13 spin-polarized electrons on Haldane's sphere at 2l = 36 with gate-screened repulsion in the n = 1 level

N = 13 spin-polarized electrons share the 37 orbitals of one Landau level on a sphere, a finite shell with l = 18. That is the value 2l = 3 N − 3 of Laughlin's ν = 1/3 state. With n_m the number of pairs of angular momentum 2l − m (m odd), and Haldane's pseudopotentials V_m as coefficients,
H = 0.2445 n₁ + 0.1617 n₃ + 0.0882 n₅ + 0.0596 n₇ + 0.0445 n₉ + 0.0353 n₁₁ + 0.0293 n₁₃ + 0.0252 n₁₅ + 0.0221 n₁₇ + 0.0199 n₁₉ + 0.0182 n₂₁ + 0.0169 n₂₃ + 0.0159 n₂₅ + 0.0151 n₂₇ + 0.0145 n₂₉ + 0.0141 n₃₁ + 0.0138 n₃₃ + 0.0137 n₃₅.
These are the rounded values for 1/r − 1/√(r² + 16) (in units of e²/εℓ) in the n = 1 Landau level, with r the chord in magnetic lengths ℓ and radius √17. There is no neutralizing background. Bound the ground-state energy E.

Bounds are rounded outwards (lower ones down, upper ones up), and the certificate's constant down. Gaps come from the printed numbers.

The 18 numbers n_m ≥ 0 sum to 78. Spread evenly over the pair states they give 5.588, the mean energy of all 3.6×10⁹ states. The occupations 1100000000001111111000000000000111100 of the L_z orbitals give E ≤ 4.719. An unrestricted determinant (1 s) gives E ≤ 4.643. Gaps to the best upper bound are given as shares of the 0.945 gained below that mean.

Minimizing ⟨H⟩ over mean n_m, under conditions that every state obeys, bounds E from below. The rank-k density multipole has the square G_k = 13 + 2 Σ R_k(m) n_m ≥ 0, where the 6j symbol in R_k(m) = 37(−1)^m{18 18 36−m; 18 18 k} makes it a polynomial in x = (36 − m)(37 − m)/684 − 1: R₁ = x, R₂ = (684 x² + x − 228)/455.
With G₁ alone, the minimum 2.643 has n₁₁ ≈ 59.69 and n₁₃ = 897/49, where R₁ ≈ −0.050, −0.193 and G₁ = 0. Dually, with rounded multipliers, every V_m ≥ 0.0373 + 0.0419 R₁, and Σ R_k n_m ≥ −6.5, so E ≥ 78·0.0373 − 6.5·0.0419 ≥ 2.637.
With G₁ and G₂ alone, the minimum 3.440 has n₇ ≈ 36.42, n₉ ≈ 22.73 and n₃₅ ≈ 18.85, where R₂ ≈ −0.389, −0.484, 0.991 and G₁ = G₂ = 0. Dually, again with rounded multipliers, every V_m ≥ 0.0528 + 0.0719 R₁ + 0.0328 R₂, so E ≥ 78·0.0528 − 6.5·0.1047 ≥ 3.437.
With G₁, …, G₃ alone, the minimum 4.004 has n₅ ≈ 29.81, n₇ ≈ 11.83, n₁₉ ≈ 4.78 and n₂₁ ≈ 31.58, where R₃ ≈ −0.450, −0.362, 0.409, 0.293 and G₁ = G₂ = G₃ = 0.
With G₁, …, G₄ alone, the minimum 4.158 has n₁ ≈ 1.05, n₅ ≈ 34.09, n₁₅ ≈ 3.05, n₁₇ ≈ 32.48 and n₃₅ ≈ 7.33, where R₄ ≈ −0.065, −0.218, 0.035, −0.191, 0.971 and G₁ = G₂ = G₃ = G₄ = 0.
Each row gives the bound, and the multipole that its minimum violates most, both from unrounded n_m.
conditions | E ≥ | gap | worst multipole | time
G_k, k ≤ 1 | 2.643 | 212% | G₂ = −63 | 1 ms
G_k, k ≤ 2 | 3.440 | 127% | G₃ = −58 | 1 ms
G_k, k ≤ 3 | 4.004 | 68% | G₄ = −28 | 2 ms
G_k, k ≤ 4 | 4.158 | 51% | G₁₇ = −25 | 3 ms
G_k, k ≤ 5 | 4.168 | 50% | G₁₇ = −16 | 4 ms
G_k, k ≤ 6 | 4.168 | 50% | G₁₇ = −16 | 4 ms
G_k, k ≤ 8 | 4.169 | 50% | G₁₇ = −20 | 6 ms
G_k, k ≤ 10 | 4.170 | 50% | G₁₇ = −11 | 8 ms
G_k, k ≤ 12 | 4.170 | 50% | G₁₇ = −11 | 10 ms
G_k, k ≤ 16 | 4.170 | 50% | G₁₈ = −11 | 20 ms
G_k, k ≤ 20 | 4.187 | 48% | G₃₁ = −2.4 | 70 ms
G_k, k ≤ 28 | 4.187 | 48% | G₃₁ = −2.4 | 0.1 s
G_k, k ≤ 36 | 4.189 | 48% | all ≥ 0 | 0.1 s
Onsager's choice, subtracting the potential's own multipole expansion, gives 2.626 (gap 213%).

A rounded certificate for the full linear program subtracts
0.0616 G₁ + 0.0462 G₂ + 0.023 G₃ + 0.0063 G₄ + 0.0004 G₁₆ + 0.0024 G₁₇ + 0.0027 G₁₈ + 0.0022 G₁₉ + 0.0005 G₂₀ + 0.001 G₃₁
from H, leaving the constant −1.90190 and pair energies ≥ 0.07803. So E ≥ 78·0.07803 − 1.90190 ≥ 4.184. The best trial state's excess of 0.459 over that sits, by unrounded values, in n₃ (23%), G₂ (20%), G₃ (18%), G₁ (10%), G₄ (9%) and G₁₈ (4%), with the other 16% in smaller terms. The unrounded certificate, which isn't printed, proves the stronger 4.189.

For cubic O, O†O + OO† has no three-body part, so it constrains the n_m too. Its positivity for O = a†a†a† (T1: 49 blocks up to 6×6, 0.1 s) gives 4.191 (gap 48%). Adding O = a†a†a (T2: 53 blocks up to 18×18, 0.4 s) gives 4.379 (gap 28%). In all, 4.379 ≤ E ≤ 4.643, with the lower bound from the run with T2, whose own certificate isn't printed.

The mean n_m for m ≤ 19 at each optimum, and the structure factor from all the unrounded n_m (uncertified):
m | x | spread evenly | linear program | + T1, T2 | best trial
1 | 0.84 | 8.32 | 2.03 | 3.89 | 3.39
3 | 0.64 | 7.85 | 0 | 1.98 | 7.39
5 | 0.45 | 7.38 | 27.03 | 14.98 | 9.68
7 | 0.27 | 6.91 | 7.07 | 10.14 | 8.72
9 | 0.11 | 6.44 | 1.24 | 7.34 | 6.90
11 | −0.05 | 5.97 | 0 | 4.87 | 5.75
13 | −0.19 | 5.50 | 0 | 3.20 | 5.10
15 | −0.32 | 5.04 | 8.80 | 3.21 | 4.63
17 | −0.44 | 4.57 | 10.80 | 4.28 | 4.28
19 | −0.55 | 4.10 | 12.39 | 5.03 | 4.12
G_k/13 for k = 1, …, 12, linear program: 0, 0, 0, 0, 0.67, 4.25, 0.17, 0, 0.06, 0.70, 0.74, 2.28.
+ T1, T2: 0.00, 0.04, 0.12, 0.34, 2.15, 1.17, 0.64, 0.47, 0.47, 0.69, 1.02, 1.25.
Best trial: 0.05, 0.15, 0.28, 0.48, 1.39, 0.90, 1.06, 0.83, 0.84, 0.88, 0.84, 0.82.

Adding ⟨H⟩ ≤ 4.643 and extremizing each quantity proves that every ground state has ⟨n₁⟩ ≤ 8.11, ⟨n₃⟩ ≤ 15.93, 0.95 ≤ ⟨G₅⟩ ≤ 34.31 and G₁ ≤ 4.24. As L(L + 1) = 342 G₁, its angular momentum is L ≤ 37, out of a possible 156.